A static Holstein distortion of the infinite-U Hubbard model on a chain with triangles and six sites per cell at n = 5/6

Spin-½ electrons move on an infinite one-dimensional lattice with sites A, B, C, D, E and F in each cell, and the operators c are projected so that no site is doubly occupied. Each cell's bonds, with the far end's cell offset in brackets, are of three types:
  α: A–C, A–F, D–F, D–C(1)
  β: B–C, E–F
  γ: C–F, F–C(1)
Coordination numbers are 2 for A and D, 1 for B and E, and 5 for C and F.

  H = −Σ_bonds t T_ij,

with T_ij = Σ_σ (c†_iσ c_jσ + h.c.) and n_i = n_i↑ + n_i↓. Here t = −1. There are n = 5/6 electrons per site, or 5 per cell, and e is the ground-state energy per site. A static distortion adds u n_i to H on C, and subtracts it on F, at an elastic cost Ku² per site, with |u| ≤ 4. For which K does the minimum of Φ = e(u) + Ku² provably lie at u ≠ 0, and where?

Bounds on e, Φ and |u| are rounded outwards (lower ones down, upper ones up), and the limits on K down; a tiny safety margin can shift even round values. Gaps come from the printed numbers.

Lower bounds come from Anderson's argument. In a symmetry-averaged state equivalent terms have equal means, so one cell of H − μ Σ n_i has the same mean as any cluster operator h with the same total coefficient for each type of term. That mean is at least the lowest level of h over all particle numbers. The equivalent sites are A ~ D, B ~ E and C ~ F. At u ≠ 0 only the symmetries that keep the distortion count, so some types split. The coefficients are optimized on the sites A0 B0 C0 E0 F0, and then on A0 C0 D0 E0 F0 A1 B1 C1 F1, there with T_ij and S_i·S_j allowed on further pairs (S_i the spin at i), in 8 s a point. Sites are named by position, so B1 is site B of cell 1. Upper bounds are from matrix-product states of bond dimension up to 56. The gap between the two is given relative to the energy 0.4689 that the undistorted trial state gains over uncorrelated sites, filled at random. At u = 0 these have energy 0.

At u = 0, with sites numbered from 1 as listed, the coefficients on five sites, at μ = 3.45, round to
  h = 4(T_13 + T_15)/2 + 2(T_23 + T_45)/2 + 2 T_35 − 6.9 n_1 − 6.9(n_2 + n_4)/2 − 6.9(n_3 + n_5)/2.
With 0, 1, 2, … electrons the lowest levels are about 0.00, −8.14, −14.00, −17.66, −20.699, −20.700. The proved minimum gives e ≥ [−20.7001 + 3.45 × 5]/6 ≥ −0.5751. A separate certificate, not shown, has less rounded coefficients, and its own minimum over all particle numbers gives −0.5750.

At u = 2, the coefficients on five sites, at μ = 3.96, round to
  h = 2 T_13 + 2 T_15 + T_23 + 2 T_35 + T_45 − 1.96 n_3 − 5.96 n_5 − 7.92 n_1 − 3.96 n_2 − 3.96 n_4.
The levels are about 0.00, −9.28, −15.98, −20.14, −23.763, −23.760. The proved minimum gives e ≥ [−23.7627 + 3.96 × 5]/6 ≥ −0.6605.

The table's other lower bounds, including all those on 9 sites, come from separate certificates that are not shown. Unless stated otherwise, what follows uses the better lower bound in each row.
u | lower bound, 5 sites | lower bound, 9 sites | upper bound | gap
0 | −0.5750 | −0.4905 | −0.4689 | 4.6%
0.25 | −0.5764 | −0.4922 | – | –
0.5 | −0.5806 | −0.4974 | −0.4791 | 3.9%
1 | −0.5974 | −0.5178 | −0.5042 | 2.9%
1.5 | −0.6244 | −0.5500 | −0.5405 | 2.0%
2 | −0.6605 | −0.5922 | −0.5857 | 1.4%
2.5 | −0.7045 | −0.6424 | −0.6380 | 0.94%
3 | −0.7551 | −0.6989 | −0.6959 | 0.64%
4 | −0.8716 | −0.8256 | – | –

The lattice distorts if some trial state has Φ below the lower bound at u = 0:
  u = 0.5: −0.4791 is too high
  u = 1: (−0.4905 + 0.5042)/1² proves it for K < 0.013
  u = 1.5: (−0.4905 + 0.5405)/1.5² proves it for K < 0.022
  u = 2: (−0.4905 + 0.5857)/2² proves it for K < 0.023
  u = 2.5: (−0.4905 + 0.6380)/2.5² proves it for K < 0.023
  u = 3: (−0.4905 + 0.6959)/3² proves it for K < 0.022
So u ≠ 0 for every K < 0.023. The bound from five sites would reach K < 0.013. If the trial energy at u = 0 were exact, the limit would be 0.040.

A symmetry reverses u, and e is concave in u since H is linear in it. So between grid points e lies above the chords of the lower bounds. At K = 0.019 the best trial state has Φ ≤ −0.6959 + 0.019 × 3² ≤ −0.5249.
range of u | slope of the chord | Φ is at least | verdict
0 to 0.25 | −0.0068 | −0.4912 | excluded
0.25 to 0.5 | −0.0208 | −0.4927 | excluded
0.5 to 1 | −0.0408 | −0.4988 | excluded
1 to 1.5 | −0.0644 | −0.5073 | excluded
1.5 to 2 | −0.0844 | −0.5162 | excluded
2 to 2.5 | −0.1004 | −0.5237 | excluded
2.5 to 3 | −0.113 | −0.5280 | possible
3 to 4 | −0.1267 | −0.5301 | possible
Solving for the crossings, and rounding outwards, leaves 2.57 ≤ |u| ≤ 3.86.

At K = 0.013, u = 3 gives Φ ≤ −0.5789, which leaves 2.91 ≤ |u| ≤ 4. At K = 0.04, u = 0.5 gives Φ ≤ −0.4691, which leaves |u| ≤ 1.32. At K = 0.1, u = 0 gives Φ ≤ −0.4689, which leaves |u| ≤ 0.56.